A Delsarte–Yudin test of the vectors with 3 nonzero entries ±1 in 8 dimensions as a ground state of exp(−2r)/r on S⁷

N = 448 classical particles lie on the unit sphere in ℝ⁸, and r is the chord between two. The energy E sums exp(−2r)/r over all 100128 pairs, and E₀ is its minimum. The candidate is the vectors in ℝ⁸ with 3 entries ±1 and any others 0, normalized.

Bounds are rounded outwards (lower ones down, upper ones up). Unlike other decimals, differences from a bound (also as percentages) use its printed value.

A vector that shares j nonzero positions with a given one, i of them with the opposite sign, can be chosen in C(3, j) C(j, i) C(5, 3 − j) 2^(3 − j) ways, and the inner product is (j − 2i)/3.

Write exp(−2r)/r as f(t), with t = x·y = 1 − r²/2. The zonal polynomials of S⁷ are P₁ = t, P₂ = (8t² − 1)/7, P₃ = (10t³ − 3t)/7, P₄ = (40t⁴ − 20t² + 1)/21, P₅ = (56t⁵ − 40t³ + 5t)/21, P₆ = (896t⁶ − 840t⁴ + 180t² − 5)/231, P₇ = (192t⁷ − 224t⁵ + 70t³ − 5t)/33, … Decimals are calculated from unrounded values, and then rounded.
t | partners n | f | P₂ | P₃ | P₄ | P₅
−1 | 1 | 0.00915782 | 1 | −1 | 1 | −1
−2/3 | 30 | 0.0142148 | 23/63 | −26/189 | 1/1701 | 278/5103
−1/3 | 123 | 0.0233677 | −1/63 | 17/189 | −59/1701 | −101/5103
0 | 140 | 0.0417941 | −1/7 | 0 | 1/21 | 0
1/3 | 123 | 0.0860143 | −1/63 | −17/189 | −59/1701 | 101/5103
2/3 | 30 | 0.239247 | 23/63 | 26/189 | 1/1701 | −278/5103
So E/N = ½ Σ n f = 13.4591. The candidate's structure factors S_k = 1 + Σ n P_k are S₁ = 0, S₂ = 0, S₃ = 0, S₄ = 32/189, S₅ = 0, S₆ = 5408/2673, S₇ = 0, S₈ = 25984/34749, so it's a 3-design. Any configuration's S_k are sums of squares, and for h = Σ c_k P_k,
2E/N = 448c₀ − h(1) + Σ n (f − h) + Σ_(k≥1) c_k S_k.
A bound needs h ≤ f and c₁, c₂, … ≥ 0.

In an ideal 7-design, the 447 partners would have Σt = −1, Σt² = 55, Σt³ = −1, Σt⁴ = 79/5, Σt⁵ = −1, Σt⁶ = 6, Σt⁷ = −1. Gauss quadrature puts them at the roots of 1460t⁴ + 420t³ − 625t² − 105t + 26, that is at −0.7004, −0.3076, 0.1432, 0.5772, with weights 28.81, 154.44, 197.09, 66.65. Let h touch f nearby. The divided differences of f at −2/3, −2/3, −1/3, −1/3, 1/5, 1/5, 3/5, 3/5 start, order by order, with 0.0142148, 0.019836, 0.0228678, 0.0207102, 0.0285915, 0.0364155, 0.0872811, 0.20521.
Newton's products expand as
t + 2/3 = 2/3 + P₁
(t + 2/3)² = 41/72 + (4/3) P₁ + (7/8) P₂
(t + 2/3)²(t + 1/3) = 77/216 + (107/90) P₁ + (35/24) P₂ + (7/10) P₃
(t + 2/3)²(t + 1/3)² = 1733/6480 + (47/45) P₁ + (245/144) P₂ + (7/5) P₃ + (21/40) P₄
(t + 2/3)²(t + 1/3)²(t − 1/5) = 2497/32400 + (6461/16200) P₁ + (133/144) P₂ + (277/225) P₃ + (189/200) P₄ + (3/8) P₅
(t + 2/3)²(t + 1/3)²(t − 1/5)² = 7439/216000 + (1843/10125) P₁ + (2447/5184) P₂ + (286/375) P₃ + (40873/48000) P₄ + (3/5) P₅ + (33/128) P₆
(t + 2/3)²(t + 1/3)²(t − 1/5)²(t − 3/5) = 6769/3240000 + (15901/810000) P₁ + (8647/129600) P₂ + (529141/3240000) P₃ + (19887/80000) P₄ + (401/1200) P₅ + (33/128) P₆ + (11/64) P₇
So h = 0.0617312 + 0.13925 P₁ + 0.187382 P₂ + 0.199437 P₃ + 0.174758 P₄ + 0.134599 P₅ + 0.0754079 P₆ + 0.0352705 P₇. The slack f − h = (t + 2/3)²(t + 1/3)²(t − 1/5)²(t − 3/5)² f⁽⁸⁾(ξ)/40320 is nonnegative, like every derivative of f. Hence E₀/N ≥ (448c₀ − h(1))/2 ≈ (448 × 0.0617312 − 1.0078)/2, and
13.323 ≤ E₀/N ≤ 13.460.

These bounds differ by 0.137, which is 25% of the 0.545 saved over random positions. Of the slack, 6.8% comes from t = −1, 7.4% from t = 0, 7.6% from t = 1/3, 10.9% from t = 2/3, 10.9% from S₄ and 56.4% from S₆.

Lower degrees give 9.3 (degree 1, contacts at −0.002), 10.8 (degree 2, contacts at −1, 0.121), 12.47 (degree 3, contacts at −0.359, 0.343), 12.86 (degree 4, contacts at −1, −0.241, 0.415), 13.20 (degree 5, contacts at −0.559, −0.024, 0.514) and 13.28 (degree 6).